Bounds on the charge gap of 1,8-naphthyridine in the Hubbard model

The molecule is C₈H₆N₂, with the SMILES c1cnc2ncccc2c1. Its 10 heavy atoms, numbered in that order, have one π orbital each, and the 11 bonds are 1–2–…–10, 1–10 and 4–9. The Hamiltonian is H = −t Σ hᵢⱼ + Σ εᵢnᵢ + U Σ nᵢ↑nᵢ↓, where hᵢⱼ = Σσ (c†ᵢσ cⱼσ + h.c.) hops along a bond. Here t = 1 and U = 8, so energies are in units of t. The site energy εᵢ is −0.5 on nitrogens 3 and 5, and 0 elsewhere.

E(N) is the lowest energy of this finite lattice model with N π electrons and any spin. We bound Δ = E(11) + E(9) − 2E(10), the model's ionization energy less its electron affinity.

Bounds are rounded outwards (lower ones down, upper ones up). Differences and percentages come from the printed numbers.

The Hückel levels are −2.4165, −1.7119, −1.4585, −1, −0.8124, 0.4596, 1, 1.1452, 1.5647 and 2.2298, so 10 free electrons close a shell below a gap of 1.2720. Atom by atom, the frontier orbitals are (0.33, −0.14, −0.45, 0, 0.45, 0.14, −0.33, −0.41, 0, 0.41) at −0.8124 and (0.21, 0.35, −0.37, 0, 0.37, −0.35, −0.21, 0.45, 0, −0.45) at 0.4596.

energy | N = 9 | N = 10 | N = 11 | second difference
free electrons | −13.9862 | −14.7986 | −14.3390 | 1.2720
least interaction energy | 0 | 0 | 8 | 8
best determinant found (upper bounds) | −4.734 | −3.700 | 3.059 | 5.725
Lanczos vector (upper bounds) | −6.111 | −4.580 | 1.673 | 4.722

The Lanczos vectors have spins 1/2, 0 and 1/2. To prove Δ > 0, lower bounds on E(9) and E(11) must add up to more than 2×(−4.580) = −9.160. For each N we minimize ⟨H⟩ over moments for which ⟨A†B⟩ is a positive semidefinite matrix and ⟨A†(Σnᵢ − N)⟩ = 0, averaging over the symmetry (1↔7, 2↔6, 3↔5, 8↔10), and verify the dual solution in interval arithmetic. For N = 9 and 11 every multiplet has a member with total Sᶻ = ½, so that is fixed too. Rung 0 draws A and B from 1, cᵢσ, nᵢ, nᵢ↑nᵢ↓, cᵢ↑cᵢ↓ and the spins Sᵢ, and each later rung adds a family, all together with adjoints, spin-rotated images and i ↔ j.

rung | added | most moments | seconds | E(9) ≥ | E(10) ≥ | E(11) ≥ | Δ ≥ | Δ ≤
0 | – | 331 | 0.4 | −13.985 | −14.684 | −6.327 | −11.152 | 24.930
1 | nᵢ↓cᵢ↑ on the 10 atoms | 473 | 0.6 | −7.819 | −5.683 | 0.010 | 1.351 | 6.928
2 | Sᶻᵢcⱼ↑ + S⁻ᵢcⱼ↓ on the 11 bonds | 1063 | 3.0 | −7.047 | −5.123 | 0.760 | 2.873 | 5.808
3 | Sᶻᵢcₖ↑ + S⁻ᵢcₖ↓ on the 14 pairs i, k two bonds apart | 2431 | 28 | −6.871 | −4.864 | 0.935 | 3.224 | 5.290
4 | nᵢcⱼ↑ on the 11 bonds | 3769 | 82 | −6.737 | −4.858 | 1.065 | 3.488 | 5.278
5 | c†ᵢσ cⱼσ′ and cᵢσ cⱼσ′ on the 11 bonds | 4463 | 133 | −6.735 | −4.855 | 1.067 | 3.492 | 5.272

Rung 1 is the first to prove Δ > 0. By the last, 10 electrons are favoured over both 9 and 11 for every chemical potential between −4.580 + 6.735 = 2.155 and 1.067 + 4.580 = 5.647. From rung 1 on, the interaction provably widens the free gap of 1.2720. Rung 3 shows that the determinants' 5.725 is too high. The last brackets on the three energies are 0.624, 0.275 and 0.606 wide, which makes that on Δ 1.780 wide, or 38% of the trial states' |Δ|.

Rung 3 gives these bounds when it is told less about the sector.

rung 3 with | E(9) ≥ | E(10) ≥ | E(11) ≥ | Δ ≥ | Δ ≤
no condition on Sᶻ | −6.931 | −4.864 | 0.875 | 3.104 | 5.290
only ⟨Σnᵢ⟩ = N | −6.931 | −4.864 | 0.875 | 3.104 | 5.290

These are some of the last rung's uncertified moments, with the symmetry-averaged trial states' in brackets.

moment | N = 9 | N = 10 | N = 11
⟨n₁⟩ | 0.912 (0.914) | 0.999 (0.999) | 1.068 (1.062)
⟨n₂⟩ | 0.917 (0.922) | 0.995 (0.995) | 1.074 (1.072)
⟨n₃⟩ | 0.938 (0.941) | 1.010 (1.009) | 1.142 (1.170)
⟨n₄⟩ | 0.853 (0.869) | 0.993 (0.993) | 1.146 (1.142)
⟨n₈⟩ | 0.889 (0.870) | 1.000 (1.000) | 1.080 (1.074)
⟨n₉⟩ | 0.836 (0.837) | 0.999 (0.999) | 1.127 (1.105)
Σ⟨nᵢ↑nᵢ↓⟩ | 0.329 (0.331) | 0.433 (0.410) | 1.331 (1.335)

For other values of U rung 3 gives:

U | E(9) | E(10) | E(11) | Δ ≥ | trial Δ | Δ ≤
1 | [−12.194, −12.130] | [−12.462, −12.430] | [−11.503, −11.452] | 1.163 | 1.278 | 1.342
2 | [−10.781, −10.575] | [−10.516, −10.404] | [−9.042, −8.868] | 0.985 | 1.365 | 1.589
4 | [−8.836, −8.313] | [−7.689, −7.405] | [−5.049, −4.564] | 0.925 | 1.933 | 2.501
16 | [−5.432, −4.700] | [−2.992, −2.853] | [10.379, 11.099] | 10.653 | 12.105 | 12.383